Cutting a C₁₃H₁₃ radical with one hexagon into fragments: lower bounds in the extended Hubbard model

The molecule is C₁₃H₁₃, with the SMILES [CH2]c1ccc(C(C=C)=CC=C)cc1. Its 13 carbons, numbered in that order, have one π orbital each, and the 13 bonds are 1–2–…–8, 9–10–11, 12–13, 2–13, 5–12 and 6–9. The Hamiltonian is H = −t Σ hᵢⱼ + U Σ nᵢ↑nᵢ↓ + V Σ (nᵢ − 1)(nⱼ − 1), where hᵢⱼ = Σσ (c†ᵢσ cⱼσ + h.c.) hops along a bond. Here t = 1, U = 8 and V = 1.5 on the bonds, so energies are in units of t.

We bound E₀, the lowest energy of this finite lattice model with 13 π electrons, using interacting pieces of at most six atoms.

Bounds are rounded outwards (lower ones down, upper ones up, after a tiny safety margin that can shift even round values). Gaps and percentages come from the printed numbers.

From above, the best determinant found gives −3.864 and a matrix-product state of bond dimension 200 gives E₀ ≤ −5.014, with a hopping energy of −9.25. For a lower bound, put xᵢ = nᵢ − 1 and qᵢ = xᵢ²/2. Since Σxᵢ = 0, the on-site terms equal 8Σqᵢ. If H is cut into pieces, E₀ is at least the sum of their lowest eigenvalues, each taken over all electron numbers N and spins S (Anderson's bound).

Start with the bonds. Each term is shared equally among those of the 13 pieces that contain it. Like pieces share a row.

piece | how many | N, S | energy ≥
−h₁₂ + 8q₁ + (8/3)q₂ + (3/2)x₁x₂ | 1 | 2, 0 | −0.8535
−h₂₃ + (8/3)q₂ + 4q₃ + (3/2)x₂x₃ | 6 | 2, 0 | −1.2834
−h₃₄ + 4(q₃ + q₄) + (3/2)x₃x₄ | 3 | 2, 0 | −1.1085
−h₅₆ + (8/3)(q₅ + q₆) + (3/2)x₅x₆ | 1 | 2, 0 | −1.5001
−h₇₈ + 4q₇ + 8q₈ + (3/2)x₇x₈ | 2 | 2, 0 | −0.7604

So E₀ ≥ −0.8535 − 6×1.2834 − 3×1.1085 − 1.5001 − 2×0.7604 = −14.9003. The pieces' ground states disagree: ⟨q₇⟩ is 0.063 in {7, 8} but 0.146 in {6, 7} (the symmetry-averaged trial state has 0.051). Moving a little of a term to the piece where it contributes the higher energy raises the sum.

The next table tunes the shares, then adds a free-electron piece that spans the whole graph (its minimum is −Σ|one-electron levels|), and then lets overlapping pieces trade terms Sᵢ·Sⱼ, xᵢxⱼ and longer hops that cancel in the sum. A piece that lies inside a larger one is dropped. A linking piece is a bond that those rings miss, with its neighbours if that makes at most six.

pieces | how many | atoms in each | equal | tuned | free piece | trades | gap/hopping energy | seconds
bonds | 13 | 2 | −14.901 | −14.411 | −12.076 | −12.076 | 76% | 1.8
stars (an atom and its neighbours) | 10 | 3–4 | −7.930 | −5.968 | −5.968 | −5.933 | 9.9% | 3.5
connected triples | 16 | 3 | −8.862 | −6.980 | −6.980 | −6.915 | 21% | 4.3
hexagons with linking pieces | 6 | 4–6 | −7.546 | −5.564 | −5.564 | −5.456 | 4.8% | 19
connected sets of four | 22 | 4 | −8.502 | −5.775 | −5.775 | −5.639 | 6.8% | 14
bonds with all their neighbours | 10 | 4–6 | −7.578 | −5.550 | −5.550 | −5.453 | 4.7% | 21

For the bonds with all their neighbours, the three steps remove 79%, 0% and 4% of the equal shares' gap.

Here is a whole certificate on the bonds with all their neighbours, with the shares from the column “tuned” rounded. Copies are images under the symmetry (3↔13, 4↔12). A piece's slack is its mean in the symmetry-averaged trial state less its bound.

piece | copies | N, S | energy ≥ | slack
−0.5h₁₂ − 0.65h₂₃ − 0.35h₂,₁₃ − 0.32h₃₄ + 4q₁ + 3.86q₂ + 5.77q₃ + 0.46q₄ − 0.07q₁₃ + 0.75x₁x₂ + 0.92x₂x₃ − 0.24x₂x₁₃ + 1.01x₃x₄ | 2 | 4, 0 or 6, 0 | −0.754 | 0.063
−0.27h₃₄ − 0.22h₄₅ + 0.14q₂ + 1.79q₃ + 2.07q₄ − 0.02q₅ + 0.82x₂x₃ + 0.24x₃x₄ − 0.37x₄x₅ | 2 | 4, 0 or 4, 1 | −0.220 | 0.030
−0.41h₃₄ − 0.56h₄₅ − 0.19h₅₆ − 0.17h₅,₁₂ + 0.51q₃ + 5.1q₄ + 3.59q₅ + 0.04q₆ + 0.31q₁₂ + 0.25x₃x₄ + 0.82x₄x₅ + 0.51x₅x₆ + 0.85x₅x₁₂ | 2 | 5, 1/2 | −0.576 | 0.090
−0.05(h₄₅ + h₅,₁₂) − 0.15h₅₆ − 0.03h₆₇ − 0.08h₆₉ + 0.06(q₄ + q₁₂) + 0.95q₅ + 1.12q₆ + 0.02q₇ + 0.13q₉ + 0.2(x₄x₅ + x₅x₁₂) + 0.02x₅x₆ + 0.26x₆x₇ + 0.11x₆x₉ | 1 | 5, 1/2 or 7, 1/2 | −0.146 | 0.031
−0.41h₅₆ − 0.94h₆₇ − 0.42h₆₉ − h₇₈ − 0.08q₅ + 6.39q₆ + 7.96q₇ + 8q₈ + 0.99q₉ + 0.49x₅x₆ + 1.11x₆x₇ + x₆x₉ + 1.5x₇x₈ | 1 | 5, 1/2 | −1.165 | 0.084
−0.06h₅₆ − 0.03h₆₇ − 0.1h₆₉ − 0.01q₅ + 0.67q₆ + 0.02q₇ + 0.62q₉ + 0.06q₁₀ − 0.03x₅x₆ + 0.13x₆x₇ − 0.01x₆x₉ + 0.29x₉x₁₀ | 1 | tie, 4 to 6 electrons | −0.081 | 0.015
−0.4h₆₉ − (h₉,₁₀ + h₁₀,₁₁) − 0.26q₆ + 6.26q₉ + 7.94q₁₀ + 8q₁₁ + 0.4x₆x₉ + 1.21x₉x₁₀ + 1.5x₁₀x₁₁ | 1 | 4, 0 | −1.067 | 0.047

So E₀ ≥ −2×0.754 − 2×0.220 − 2×0.576 − 0.146 − 1.165 − 0.081 − 1.067 = −5.559. The slacks of all copies add up to 0.543, which is this certificate's gap up to rounding, and 33% of that lies in the piece on {3, 4, 5, 6, 12} and its image. The best entry in the table of all the cuts gives −5.453 ≤ E₀ ≤ −5.014.